The lowest energy per electron in the pair-hopping model on the stub chain

Spin-½ electrons move on an infinite one-dimensional lattice with sites A, B and C in each cell. Each cell's bonds, with the far end's cell offset in brackets, are of two types:
  α (backbone): A–B, B–A(1), with t = 1, W = −2
  β (stubs): A–C, with t = 0.5, W = −0.5
Coordination numbers are 3 for A, 2 for B, and 1 for C.

  H = Σ_bonds [−t T_ij − W P_ij],

with T_ij = Σ_σ (c†_iσ c_jσ + h.c.), n_i = n_i↑ + n_i↓ and P_ij = c†_i↑ c†_i↓ c_j↓ c_j↑ + h.c. What is the least x = x_c for which H + xN ≥ 0 at every electron number N? Then −x_c is the infimum of the energy per electron.

Bounds are rounded outwards (lower ones down, upper ones up), and Lanczos's values of Δ up; a tiny safety margin can shift even round values. Percentages come from the printed bounds.

A lower bound on x_c. A pair of energy Δ shows that x_c ≥ −Δ/2. At wave number k the one-electron levels solve ε³ − (2.25 + 2 cos k)ε = 0. Apply c†_A↑ c†_A↓ − c†_B↑ c†_B↓, summed over the cells R with phase exp(ikR) at k = 0, to the empty lattice. Lanczos's recursion from this state has the diagonal elements −4, 2/3, 220/381, ≈2.8690, ≈0.23708 and squared couplings 0.375, 127/72, ≈7.5546, ≈6.4364. Numbers marked ≈ are rounded from exact fractions, which the later steps use. Two vectors give Δ = −5/3 − √(49/9 + 0.375) ≤ −4.0790, and further ones −4.0857, −4.0879 and −4.0888.
A larger basis has every configuration, up to translation, that H reaches in a few steps from a pair within one site. With 107 of them, the lowest Δ is about −4.091 at k = 0, −4.003 at π/6, −3.898 at π/3, −3.742 at π/2, −3.530 at 2π/3, −3.269 at 5π/6 and −2.982 at π. At k = 0 the proved bounds are:
steps | configurations | x_c is at least
1 | 9 | 2.0401
2 | 17 | 2.0441
3 | 25 | 2.0447
4 | 35 | 2.0449
6 | 53 | 2.0452
9 | 79 | 2.0454
12 | 107 | 2.0457
One electron at k = 0 has energy at most −2.0615, so x_c ≥ 2.0615, which is better.

An upper bound. Spread the terms of one cell of H + xN over equivalent places in a cluster operator h, or in several (I, II, …). The whole is then a positive sum of symmetric copies of these, so if the empty state is lowest in each, it is an exact ground state. The table has the least x for which this was proved, with each type of term's total shared equally and with the shares optimized. In equal sharing, each of several clusters counts once for every symmetric copy that it has per cell. Sites are named by position, so B1 is site B of cell 1.
row | sites | bonds | equal weights | optimized | excess over 2.0615 | seconds
(a) | A0 B0; A0 C0 | 1α; 1β | 2.497 | 2.064 | 0.12% | <0.1
(b) | A0 B0 C0 | 1α 1β | 2.062 | 2.062 | 0.024% | <0.1
(c) | B0 A1 B1 C1 | 2α 1β | 2.062 | 2.062 | 0.024% | <0.1
(d) | A0 B0 A1 B1 C1 | 3α 1β | 2.304 | 2.062 | 0.024% | <0.1
(e) | A0 B0 A1 B1 C1 A2 | 4α 1β | 2.335 | 2.062 | 0.024% | 0.1
(f) | A0 B0 A1 B1 C1 A2 B2 | 5α 1β | 2.301 | 2.062 | 0.024% | 0.9
(g) | B0 A1 B1 C1 A2 B2 C2 | 4α 2β | 2.221 | 2.062 | 0.024% | 0.4

Row (a), with sites numbered from 1 as listed, has bonds α 12 in I and β 12 in II. At x = 2.07, take
  h on I = −2 T_12 + 4 P_12 + 1.944 n_1 + 2.07 n_2.
  h on II = −0.5 T_12 + 0.5 P_12 + 0.126 n_1 + 2.07 n_2.
With 1, 2, … electrons the lowest levels are all positive: about 0.006, 0.01, 4.02, 8.03 on I; 0.005, 0.005, 2.20, 4.39 on II. So x_c ≤ 2.07. The table's 2.064 has a separate certificate, not shown, with less rounded coefficients.

Result: 2.0615 ≤ x_c ≤ 2.062. So no larger complex can lie more than 0.0005 per electron below the best of the trial states. The upper bound comes from row (b), by a separate certificate that is not shown.